Sobolev's inequality for an ellipsoidal well

A particle in three dimensions has H = −∇² − λv (ħ²/2m = 1), with v = e^(−s) and s² = x² + 4y² + 2yz + 9z². Enclose the coupling λ* above which it binds.

Bounds are rounded outwards (lower ones down, upper ones up). Their gap and ratio come from the rounded numbers as printed.

Sobolev's inequality ∫|∇ψ|² ≥ 3(π/2)^(4/3)‖ψ‖₆² and Hölder's exclude binding while λ(∫v^(3/2))^(2/3) ≤ 3(π/2)^(4/3). The form s² has the matrix [[1, 0, 0], [0, 4, 1], [0, 1, 9]], with determinant 35 and trace 14. As ∫s²v^(3/2) ds = 16/27, ∫v^(3/2) = 4π·(16/27)/√35 = 64√35·π/945, and λ* ≥ 3(25515π²/65536)^(1/3) > 4.69.

For a trial function f(s), cut off far out, |∇s|² averages to a third of the trace. Here f = (1 − e^(−2s/3))/s has ∫s²f′² ds = 1/3 and ∫s²vf² ds = 8/35, so λ* ≤ (14/3)·(1/3)/(8/35) = 245/36 < 6.81.

So 4.69 ≤ λ* ≤ 6.81, a gap of 31% of the upper bound. The bounds' ratio is 1.45, of which a factor 1.43 is the arithmetic over the geometric mean of the matrix's eigenvalues.